Rydberg blockade on a 23-site patch of the square lattice, at detuning Δ = 1.5

23 atoms sit on a square grid of spacing 1 (dots are empty):
  1  2  3  4  5
  6  7  8  9 10
 11 12 13 14 15
 16 17 18 19 20
  . 21 22 23  .
A radius of 2.1 blockades 92 pairs. No such pair may be doubly excited. In units of half the Rabi frequency, H = −Σ σˣᵢ − Δk on the allowed configurations, where k counts excited atoms and Δ = 1.5. Bound the lowest energy E₀.

Bounds, including those on Hψ/ψ, ⟨k⟩ and the cliques' levels, are rounded outwards (lower ones down, upper ones up). Widths come from the printed bounds.

Keeping the blockade only inside the cliques {1,6,7,11}, {2,3,4,8}, {5,9,10,15}, {12,16,17,21}, {13,22}, {14,18,19,20,23} enlarges the space, which can only lower the energy. Each clique is then a superatom whose drive grows as √size, with lowest level −(1.5 + √(2.25 + 4×5))/2 > −3.109, −(1.5 + √(2.25 + 4×4))/2 > −2.887 and −(1.5 + √(2.25 + 4×2))/2 > −2.351, so E₀ ≥ −3.109 − 4×2.887 − 2.351 = −17.008.

Off-diagonal elements are ≤ 0, so E₀ ≥ min Hψ/ψ for any ψ > 0 (Barta). The N(k) configurations with k excitations leave at most F(k) atoms free to be excited. Take ψ = 0.74ᵏ. Then Hψ/ψ (last column) is lowest for an excited set that leaves the most free:
k | N | such a set | its free atoms | F | −k/0.74 − 1.5k − 0.74F ≥
0 | 1 | {} | {1…23} | 23 | −17.02
1 | 23 | {1} | {4,5,8,9,10,12…23} | 17 | −15.44
2 | 161 | {1,5} | {8,12,13,14,16…23} | 12 | −14.59
3 | 408 | {1,16,22} | {4,5,8,9,10,14,15,20} | 8 | −14.48
4 | 335 | {1,5,8,16} | {19,20,22,23} | 4 | −14.37
5 | 63 | {1,5,8,16,20} | {22} | 1 | −15
6 | 1 | {1,5,8,16,20,22} | {} | 0 | −17.11
So this ψ gives E₀ ≥ −17.11. From above, ψ = 0.7ᵏ weights the rows by N×0.49ᵏ ≈ 1, 11.3, 38.7, 48.0, 19.3, 1.78, 0.0138. The unrounded weights give ⟨k⟩ ≥ 2.656, so E₀ ≤ −(1.5 + 2/0.7)⟨k⟩ ≤ −11.57.

Now let ψ be any function of k. Barta gives E₀ ≥ −14.64 if every ratio r(k) = ψ(k+1)/ψ(k) has F(k)r(k) ≤ 14.64 − 1.5k − k/r(k−1). Rounding each down:
  r(0) = 14.64/23 → 0.636
  r(1) = (14.64 − 1.5 − 1/0.636)/17 → 0.68
  r(2) = (14.64 − 3 − 2/0.68)/12 → 0.724
  r(3) = (14.64 − 4.5 − 3/0.724)/8 → 0.749
  r(4) = (14.64 − 6 − 4/0.749)/4 → 0.824
  r(5) = (14.64 − 7.5 − 5/0.824)/1 → 1.072
and finally 14.64 − 9 − 6/1.072 ≈ 0.043 ≥ 0. This is a tridiagonal eigenproblem with squared off-diagonals (k+1)F(k) = 23, 34, 36, 32, 20, 6. Rayleigh's upper bound replaces F(k) by its mean (k+1)N(k+1)/N(k), giving 23, 2²×161/23 ≈ 28.0, 3²×408/161 ≈ 22.8, 4²×335/408 ≈ 13.1, 5²×63/335 ≈ 4.70, 6²×1/63 ≈ 0.571.

Or each excited atom brings its own factor:
atoms | neighbours | factor | true occupation ≈
1, 5 | 1: {2,3,6,7,11} | 0.97 | 0.59
16, 20 | 16: {6,11,12,17,18,21} | 1 | 0.58
21, 23 | 21: {12,16,17,18,22,23} | 0.75 | 0.05
22 | 22: {13,17,18,19,21,23} | 0.95 | 0.54
2, 4 | 2: {1,3,4,6,7,8,12} | 0.63 | 0.06
6, 10 | 6: {1,2,7,8,11,12,16} | 0.67 | 0.01
11, 15 | 11: {1,6,7,12,13,16,17} | 0.67 | 0.04
3 | 3: {1,2,4,5,7,8,9,13} | 0.63 | 0.01
17, 19 | 17: {7,11,12,13,16,18,19,21,22} | 0.54 | 0.02
7, 9 | 7: {1,2,3,6,8,9,11,12,13,17} | 0.42 | 0.03
8 | 8: {2,3,4,6,7,9,10,12,13,14,18} | 0.87 | 0.44
12, 14 | 12: {2,6,7,8,11,13,14,16,17,18,21} | 0.43 | 0.03
18 | 18: {8,12,13,14,16,17,19…23} | 0.26 | 0.002
13 | 13: {3,7,8,9,11,12,14,15,17,18,19,22} | 0.42 | 0.05
Of the 992 configurations, none is worse than the first of these three:
  {2,9,11,18} excited, none free: −6 − 1/0.63 − 1/0.42 − 1/0.67 − 1/0.26 ≥ −15.307
  {2,9,11,20,21} excited, none free: −7.5 − 1/0.63 − 1/0.42 − 1/0.67 − 1/1 − 1/0.75 ≥ −15.295
  {4,6,13,20,21} excited, none free: −7.5 − 1/0.63 − 1/0.67 − 1/0.42 − 1/1 − 1/0.75 ≥ −15.295
So E₀ ≥ −15.307, against −17.11 with one factor.

Barta's and Rayleigh's bounds, each optimized separately, with parameters counted after symmetry and widths relative to the 3.4411 that driving provably gains below −9:
  ψ(k), from the two tridiagonal eigenvalues (6 parameters): [−14.6344, −11.7030], 85%
  a factor per excited atom (14 parameters): [−15.2769, −12.3485], 85%
  × a function of k (19 parameters): [−13.7908, −12.3812], 41%
  × a factor per free atom (33 parameters, 0.2 s): [−12.8305, −12.4239], 12%
  × pair factors at distance 2 in the blockade graph (88 parameters, 1 s): [−12.6127, −12.4346], 5.2%
  eigenvector (all 992 configurations): [−12.4412, −12.4411]

Eigenvectors also give E₀ ≥ −11.5617 at Δ = 1.25 and −13.4771 at 1.75. By concavity in Δ, the ground state's ⟨k⟩ lies between 4(12.4411 − 11.5617) = 3.5176 and 4(13.4771 − 12.4411) = 4.144.